Deep tunnelling of CD₃ in (E)-1-iodopropene

The CD₃ group of (E)-1-iodopropene (SMILES C/C=C/I) turns about its C–C bond. In cm⁻¹, on 2π-periodic functions,

H = −4.27 d²/dφ² + V, V = 698(1 − cos 3φ)/2 − 5(1 − cos 6φ)/2.

V was fitted to MP2/def2-TZVP energies along a relaxed scan, and F = 4.27 comes from the reduced moment of inertia; the rounded numbers define H.

The ground state, of energy E₀, has period 2π/3. The lowest level whose state gains a phase exp(2πi/3) over that angle lies higher by δ. Bound δ without subtracting two energies. All claims are about this model, not about experiment.

Bounds on E₀, δ and the integrals M and R are rounded outwards (lower ones down, upper ones up), but the tabulated q± and ψ± to the nearest. Ratios, percentages and bounds on δ come from the printed numbers.

Put θ = 3φ, let ψ be the ground state, and write M = ∫ψ² dθ and R = ∫ψ⁻² dθ over one period. Write the other state as fψ, with f(θ + 2π) = exp(2πi/3)f(θ). Then δ = min 38.43∫ψ²|f′|²/∫ψ²|f|². Over any period f changes by √3|f|, so by Cauchy–Schwarz 3|f|² ≤ R∫ψ²|f′|², and δ ≥ 115.29/(MR). Since 4·5 < 698, V rises all the way from θ = 0 to π, and ψ falls. Now try f = 1 + (exp(2πi/3) − 1)t, with t(θ) = R⁻¹∫₀^θ ψ⁻². It has |f|² = 1 − 3t(1 − t), and ψ²t ≤ θ/R up to π, so ∫ψ²|f|² ≥ M − 3π²/R and δ ≤ 115.29/(MR − 3π²).

A rough E₀ is enough. With c = cos θ, exp(1.98c) has local energy 193.339 − 272.9086c + 155.661c² ≥ 73.7, which is Barta's lower bound. The state cos^8(θ/2) has ⟨c⟩ = 8/9 and energy 38.43·8²/60 + 698/18 − 5·17/(9·10) ≈ 40.99 + 38.78 − 0.94. So 73.7 ≤ E₀ ≤ 78.9.

Start at the barrier top with ψ = 1, ψ′ = 0, and follow ψ″ = qψ, q = (V − E₀)/38.43, into the well. By Sturm's comparison a larger q makes ψ larger. On 8 steps of 22.5°, use q₊ = (max V − 73.7)/38.43 or q₋ = (min V − 78.9)/38.43, with values of ψ± at each step's end:

θ | V | q₋ | q₊ | ψ₋ | ψ₊
180° to 157.5° | 698.0 to 670.7 | 15.40 | 16.25 | 2.44 | 2.54
157.5° to 135° | 670.7 to 593.3 | 13.38 | 15.53 | 10.2 | 11.6
135° to 112.5° | 593.3 to 478.3 | 10.39 | 13.52 | 38.3 | 50.7
112.5° to 90° | 478.3 to 344.0 | 6.898 | 10.53 | 119 | 193
90° to 67.5° | 344.0 to 211.2 | 3.442 | 7.034 | 289 | 602
67.5° to 45° | 211.2 to 99.7 | 0.5418 | 3.577 | 533 | 1480
45° to 22.5° | 99.7 to 25.8 | −1.381 | 0.6771 | 731 | 2770
22.5° to 0° | 25.8 to 0.0 | −2.053 | −1.246 | held | 3880

The first entries are cosh(3.924π/8) and cosh(4.031π/8). ψ₋ is held constant from the step on which it would turn down, since the true ψ keeps rising. Integrating exactly, M ≤ 2∫ψ₊² ≤ 1.37×10⁷ and R ≤ 2∫ψ₋⁻² ≤ 0.512, which already proves δ ≥ 1.64×10⁻⁵ cm⁻¹. The table refines the steps, and its starred rows use 78.426 ≤ E₀ ≤ 78.428, from 11 plane waves and a Schur complement.

steps | M | R | δ | upper/lower | time
8 | [919000, 1.37×10⁷] | [0.496, 0.512] | [1.64×10⁻⁵, 0.000253] | 15 | 1 ms
20 | [2120000, 6730000] | [0.4974, 0.5030] | [3.40×10⁻⁵, 0.000110] | 3.2 | 2 ms
100 | [3220000, 4530000] | [0.4982, 0.5010] | [5.07×10⁻⁵, 7.19×10⁻⁵] | 1.42 | 9 ms
500 | [3500000, 4180000] | [0.4984, 0.5007] | [5.50×10⁻⁵, 6.61×10⁻⁵] | 1.20 | 40 ms
2500 | [3550000, 4110000] | [0.4984, 0.5007] | [5.60×10⁻⁵, 6.52×10⁻⁵] | 1.16 | 200 ms
2500* | [3603000, 3633000] | [0.500404, 0.500429] | [6.341×10⁻⁵, 6.395×10⁻⁵] | 1.0085 | 200 ms
20000* | [3615900, 3619900] | [0.5004149, 0.5004187] | [6.3644×10⁻⁵, 6.3717×10⁻⁵] | 1.0011 | 1.4 s

At 2500 steps the rough E₀ accounts for 94% of ln(upper/lower). In the end E₀ is known to 0.002 cm⁻¹ and δ to 7.3×10⁻⁸, or 0.11% of itself; subtraction would need both levels to 10 digits (uncertified, it gives 6.3680×10⁻⁵). Half a tunnelling period of the CD₃ group in (E)-1-iodopropene is about 2.6×10⁻⁷ s. Mathieu's deep-well formula 230.58·√(2/π)·s^(3/4)·exp(−4√s), with s = 698/38.43 ≈ 18.1629 and the term −5(1 − cos 6φ)/2 ignored, gives 6.39×10⁻⁵, or 1.00 times the lower bound.

Gaps and ratios use the printed bounds unless stated. Intermediate decimals and uncertified values are each rounded from full precision. The final bounds are the row with 20000 steps, and the worked staircase is the first row.